Checking a proposed bound for six Pauli strings on three qubits

Each site has a spin ½ with Pauli matrices X, Y, Z, and a string is a product of these. A bound on the lowest eigenvalue E₀ is claimed by adding the numbered lines. Is the proof sound, and is the claim true?
  (a) H = −Y₂ + X₃ − Z₁X₂ + Y₁X₂ − Z₁X₃ + X₁Z₃
    (1) −Z₁X₂ − Y₂ ≥ −√2, as these anticommute
    (2) X₃ + X₁Z₃ ≥ −√2, as these anticommute
    (3) −Z₁X₃ ≥ −1
    Claim: E₀ ≥ −1 − 2√2
  (b) H = −Y₂ + 2X₃ − 2Z₁X₂ − 2Y₁X₂ + 2Z₁X₃ + 3X₁Z₃
    (1) −2Z₁X₂ − 2Y₁X₂ − Y₂ + 3X₁Z₃ ≥ −3√2, as these anticommute
    (2) 2X₃ ≥ −2
    (3) 2Z₁X₃ ≥ −2
    Claim: E₀ ≥ −4 − 3√2
  (c) H = −4Y₂ + 2X₃ − 4Z₁X₂ − 4Y₁X₂ + 2Z₁X₃ − 3X₁Z₃
    (1) −4Z₁X₂ − 4Y₁X₂ − 4Y₂ ≥ −4√3, as these anticommute
    (2) 2X₃ − 3X₁Z₃ ≥ −√13, as these anticommute
    (3) 2Z₁X₃ ≥ −2
    Claim: E₀ ≥ −2 − 4√3 − √13
  (d) H = 4Y₂ + 2X₃ + Z₁X₂ + Y₁X₂ + Z₁X₃ − 3X₁Z₃
    (1) Z₁X₂ + Y₁X₂ + 4Y₂ − 3X₁Z₃ ≥ −3√3, as these anticommute
    (2) 2X₃ ≥ −2
    (3) Z₁X₃ ≥ −1
    Claim: E₀ ≥ −3 − 3√3

Proved bounds are rounded outwards (lower ones down, upper ones up). Percentages come from the rounded numbers as printed.

(a) Line by line:
(1) (−Z₁X₂ − Y₂)² = 2, so the minimum is −√2.
(2) (X₃ + X₁Z₃)² = 2, so the minimum is −√2.
(3) (−Z₁X₃)² = 1, so the minimum is −1.
The left sides add up to H − (Y₁X₂), not to H. With the missing term bounded by its size, the argument proves only E₀ ≥ −√2 − √2 − 1 − 1 = −2 − 2√2 ≥ −4.8285, against the claimed −1 − 2√2 ≈ −3.8284.

For an upper bound, take the state (unnormalized, with Z = 1 on ↑):
  (1 + 3i)|↑↑↑⟩ + (1 + i)|↑↑↓⟩ − |↑↓↑⟩ + (−3 + 2i)|↑↓↓⟩ + (−4 − 5i)|↓↑↑⟩ + (5 + 5i)|↓↑↓⟩ + 7|↓↓↑⟩ − 7|↓↓↓⟩ on sites 1, 2 and 3, with ⟨Y₂⟩ = 156/215, ⟨X₃⟩ = −174/215, ⟨X₁Z₃⟩ = −114/215, ⟨Y₁X₂⟩ = −68/215, ⟨Z₁X₂⟩ = 122/215, ⟨Z₁X₃⟩ = 202/215
This gives ⟨H⟩ = −156/215 − 174/215 − 122/215 − 68/215 − 202/215 − 114/215 = −836/215 ≤ −3.8883. That is below the claimed bound, so the claim is false.

Hence −4.8285 ≤ E₀ ≤ −3.8883, a gap of 24% of the trial energy's depth below the spectrum's mean (at 0). Numerically (uncertified) E₀ ≈ −3.9048, so the lower bound has 98% of the slack.

(b) Line by line:
(1) Y₂ and X₁Z₃ commute, and leave the cross term 2(−Y₂)(3X₁Z₃) = −6X₁Y₂Z₃. The square is 18 − 6X₁Y₂Z₃, so the minimum is −2√6, not −3√2.
(2) (2X₃)² = 4, so the minimum is −2.
(3) (2Z₁X₃)² = 4, so the minimum is −2.
The left sides add up to H. With line (1) corrected, the argument proves only E₀ ≥ −2√6 − 2 − 2 = −4 − 2√6 ≥ −8.8990, against the claimed −4 − 3√2 ≈ −8.2426.

For an upper bound, take the state:
  4|↑↑↑⟩ − 4|↑↑↓⟩ + (3 + 2i)|↑↓↑⟩ + (−3 − 2i)|↑↓↓⟩ + (−2 + i)|↓↑↑⟩ − |↓↑↓⟩ − |↓↓↑⟩ + (−1 − 2i)|↓↓↓⟩ on sites 1, 2 and 3, with ⟨Y₂⟩ = 19/35, ⟨X₃⟩ = −26/35, ⟨X₁Z₃⟩ = −22/35, ⟨Y₁X₂⟩ = 13/35, ⟨Z₁X₂⟩ = 3/5, ⟨Z₁X₃⟩ = −32/35
This gives ⟨H⟩ = −19/35 + 2·(−26/35) − 2·(3/5) − 2·(13/35) + 2·(−32/35) + 3·(−22/35) = −269/35 ≤ −7.6857. That does not contradict the claim.

On any set of mutually anticommuting strings P, Σ⟨P⟩² ≤ 1, because the operator Σ⟨P⟩P has the mean Σ⟨P⟩² and squares to that same number. These inequalities can be added with weights. The weighted sets
  3 × {Y₂, Z₁X₂, Y₁X₂}
  4 × {Y₁X₂, Z₁X₃}
  3 × {Z₁X₂, Y₁X₂, X₁Z₃}
  5 × {X₃, X₁Z₃}
add up to 3⟨Y₂⟩² + 5⟨X₃⟩² + 6⟨Z₁X₂⟩² + 10⟨Y₁X₂⟩² + 4⟨Z₁X₃⟩² + 8⟨X₁Z₃⟩² ≤ 15. By Cauchy–Schwarz, with each squared coupling divided by its coefficient in that sum,
  ⟨H⟩² ≤ 15·(1/3 + 4/5 + 4/6 + 4/10 + 4/4 + 9/8) = 519/8,
so E₀ ≥ −8.0546. The claim is true, though its proof was not sound.

Hence −8.0546 ≤ E₀ ≤ −7.6857, a gap of 4.8% of the trial energy's depth below the spectrum's mean (at 0). Numerically E₀ ≈ −7.7172, so the lower bound has 91% of the slack.

(c) Line by line:
(1) (−4Z₁X₂ − 4Y₁X₂ − 4Y₂)² = 48, so the minimum is −4√3.
(2) (2X₃ − 3X₁Z₃)² = 13, so the minimum is −√13.
(3) (2Z₁X₃)² = 4, so the minimum is −2.
The left sides add up to H. So the proof is sound, and E₀ ≥ −2 − 4√3 − √13 ≥ −12.5338.

For an upper bound, take the state:
  7|↑↑↑⟩ − 6|↑↑↓⟩ + (4 + 5i)|↑↓↑⟩ + (−4 − 5i)|↑↓↓⟩ + |↓↑↑⟩ + (4 − 2i)|↓↑↓⟩ + (1 + 4i)|↓↓↑⟩ + (1 + i)|↓↓↓⟩ on sites 1, 2 and 3, with ⟨Y₂⟩ = 50/69, ⟨X₃⟩ = −148/207, ⟨X₁Z₃⟩ = 128/207, ⟨Y₁X₂⟩ = 10/23, ⟨Z₁X₂⟩ = 98/207, ⟨Z₁X₃⟩ = −8/9
This gives ⟨H⟩ = −4·(50/69) + 2·(−148/207) − 4·(98/207) − 4·(10/23) + 2·(−8/9) − 3·(128/207) = −800/69 ≤ −11.5942.

Hence −12.5338 ≤ E₀ ≤ −11.5942, a gap of 8.1% of the trial energy's depth below the spectrum's mean (at 0). Numerically E₀ ≈ −11.6629, so the lower bound has 93% of the slack.

(d) Line by line:
(1) Y₂ and X₁Z₃ commute, and leave the cross term 2(4Y₂)(−3X₁Z₃) = −24X₁Y₂Z₃. The square is 27 − 24X₁Y₂Z₃, so the minimum is −√51, not −3√3.
(2) (2X₃)² = 4, so the minimum is −2.
(3) (Z₁X₃)² = 1, so the minimum is −1.
The left sides add up to H. With line (1) corrected, the argument proves only E₀ ≥ −√51 − 2 − 1 = −3 − √51 ≥ −10.1415, against the claimed −3 − 3√3 ≈ −8.1962.

For an upper bound, take the state:
  5|↑↑↑⟩ − 5|↑↑↓⟩ + (−1 − 5i)|↑↓↑⟩ + (1 + 5i)|↑↓↓⟩ + 2|↓↑↑⟩ + 3|↓↑↓⟩ − 3i|↓↓↑⟩ − 2i|↓↓↓⟩ on sites 1, 2 and 3, with ⟨Y₂⟩ = −31/32, ⟨X₃⟩ = −39/64, ⟨X₁Z₃⟩ = 25/32, ⟨Y₁X₂⟩ = ⟨Z₁X₂⟩ = −5/32, ⟨Z₁X₃⟩ = −63/64
This gives ⟨H⟩ = 4·(−31/32) + 2·(−39/64) − 5/32 − 5/32 − 63/64 − 3·(25/32) = −559/64 ≤ −8.7343. That is below the claimed bound, so the claim is false.

Hence −10.1415 ≤ E₀ ≤ −8.7343, a gap of 16% of the trial energy's depth below the spectrum's mean (at 0). Numerically E₀ ≈ −8.7589, so the lower bound has 98% of the slack.